An electron around a charged core in a spherical shell: local-energy bounds

In effective atomic units, H = −½∇² − 1/r acts in the 3D continuum region 1 < r < 2, with ψ = 0 on both walls. Bound E, the second level with ℓ = 1, from both sides. Levels are counted within that sector.

Bounds, including intermediate ones, are rounded outwards (lower ones down, upper ones up). Gaps and shortfalls come from the printed numbers.

Since −1/r ≥ −1, and the second level without it is at least 20.22, E ≥ 19.22. Removing the walls at r = 1 and 2 lowers every level, to the Coulomb level n = 1 + 2 = 3, so E ≥ −1²/(2·3²) ≥ −0.05556. A share 0.079 of the kinetic energy holds −1/r above its level n = 2, −0.125/0.079. The other 0.921 sees the empty cavity, whose second level exceeds 20.22, so E ≥ 0.921·20.22 − 0.125/0.079 ≥ 17.04.

Put r = 1 + x and write the radial function as f(x)/r. On 0 < x < 1,
  Hf = [−(1 + 2x + x²)f″ − 2x f]/(2 + 4x + 2x²).
The boundary conditions are f(0) = 0 and f(1) = 0. Any such f with one simple node and a bounded local energy e = Hf/f is the second eigenfunction of H − e, with eigenvalue 0, so E lies between the extremes of e. The node is put at x = 1/2. For e to stay finite, f needs f″(0) = 0, f″(1) = 0 and f″(1/2) = 0.

Degree 5 allows:
  f = x(1 − x)(1 − 2x)(1 + 3x − 3x²) = x − 10x³ + 15x⁴ − 6x⁵,
  f′ = 1 − 30x² + 60x³ − 30x⁴,
  f″ = −60x + 180x² − 120x³,
  (2 + 4x + 2x²)·Hf = 60x − 62x² − 180x³ + 80x⁴ + 90x⁵ + 12x⁶,
  e = (30 + 59x + 27x² + 3x³)/(1 + 5x + 4x² − 3x³ − 3x⁴).
Expand both polynomials in x^j(1 − x)^(4 − j):
j | numerator | denominator | ratio
0 | 30 | 1 | 30.0
1 | 179 | 9 | 19.9
2 | 384 | 25 | 15.4
3 | 354 | 24 | 14.8
4 | 119 | 4 | 29.8
The denominators are positive, so f has no other zero and e is a weighted mean of the ratios. Rows 3 and 0, rounded outwards, prove 14.7 ≤ E ≤ 30.0.

Degree 9 does better:
  f = x(1 − x)(1 − 2x)(2 + 6x + x² − 10x³ − 5x⁴ + 12x⁵ − 4x⁶) = 2x − 13x³ − x⁴ + 27x⁵ + 7x⁶ − 50x⁷ + 36x⁸ − 8x⁹,
  f′ = 2 − 39x² − 4x³ + 135x⁴ + 42x⁵ − 350x⁶ + 288x⁷ − 72x⁸,
  f″ = −78x − 12x² + 540x³ + 210x⁴ − 2100x⁵ + 2016x⁶ − 576x⁷,
  (2 + 4x + 2x²)·Hf = 78x + 164x² − 438x³ − 1252x⁴ + 1142x⁵ + 1920x⁶ − 1370x⁷ − 764x⁸ + 504x⁹ + 16x¹⁰,
  e = (39 + 199x + 300x² − 124x³ − 401x⁴ + 5x⁵ + 132x⁶ + 4x⁷)/(2 + 10x + 15x² − 2x³ − 24x⁴ − 8x⁵ + 15x⁶ + 4x⁷ − 4x⁸).
Expand both polynomials in x^j(1 − x)^(8 − j):
j | numerator | denominator | ratio
0 | 39 | 2 | 19.500
1 | 511 | 26 | 19.654
2 | 2785 | 141 | 19.752
3 | 8039 | 410 | 19.607
4 | 13174 | 681 | 19.345
5 | 12310 | 638 | 19.295
6 | 6272 | 318 | 19.723
7 | 1564 | 80 | 19.550
8 | 154 | 8 | 19.250
Rows 8 and 2 prove 19.250 ≤ E ≤ 19.752. Subdivision sharpens that to 19.250 ≤ E ≤ 19.638, with e least at x = 1.

The next level in the sector is Δ ≈ 24.7 higher. Polynomials that share a numerical solution's node, near x = 0.5006, are fitted to flatten e about its energy. Checked exactly, they give:
degree | lower | upper | gap/Δ | seconds
7 | 19.04 | 19.91 | 0.035 | 0.01
9 | 19.516 | 19.559 | 0.0017 | 0.02
11 | 19.53985 | 19.54074 | 3.6e-5 | 0.03
13 | 19.540320 | 19.540335 | 6.1e-7 | 0.04

At E ≈ 19.54 the eigenfunction's series begins x − 6.51x³ − 0.167x⁴ + 12.9x⁵, and f/2 begins x − 6.5x³ − 0.5x⁴ + 13.5x⁵. The printed f of degree 9 has ⟨r⟩ ≈ 1.500, against 1.500 for the eigenfunction (both uncertified). Its bounds are 0.016 Δ apart, while its mean energy is only 9.3e-9 Δ below E (from unrounded values). With the node held at 1/2, the fit of degree 13 gives only 19.48 ≤ E ≤ 19.60, a gap of 0.0049 Δ. The comparison bounds fall short of the best upper bound by 0.013 Δ (potential's minimum), 0.79 Δ (free atom) and 0.10 Δ (shared kinetic energy).

Local-energy bounds on the same level with ∂ψ/∂r = −σψ at r = 2:
σ | lower | upper
0 | 10.397 | 10.398
0.5 | 10.900 | 10.901
5 | 14.410 | 14.411
∞ (ψ = 0) | 19.540 | 19.541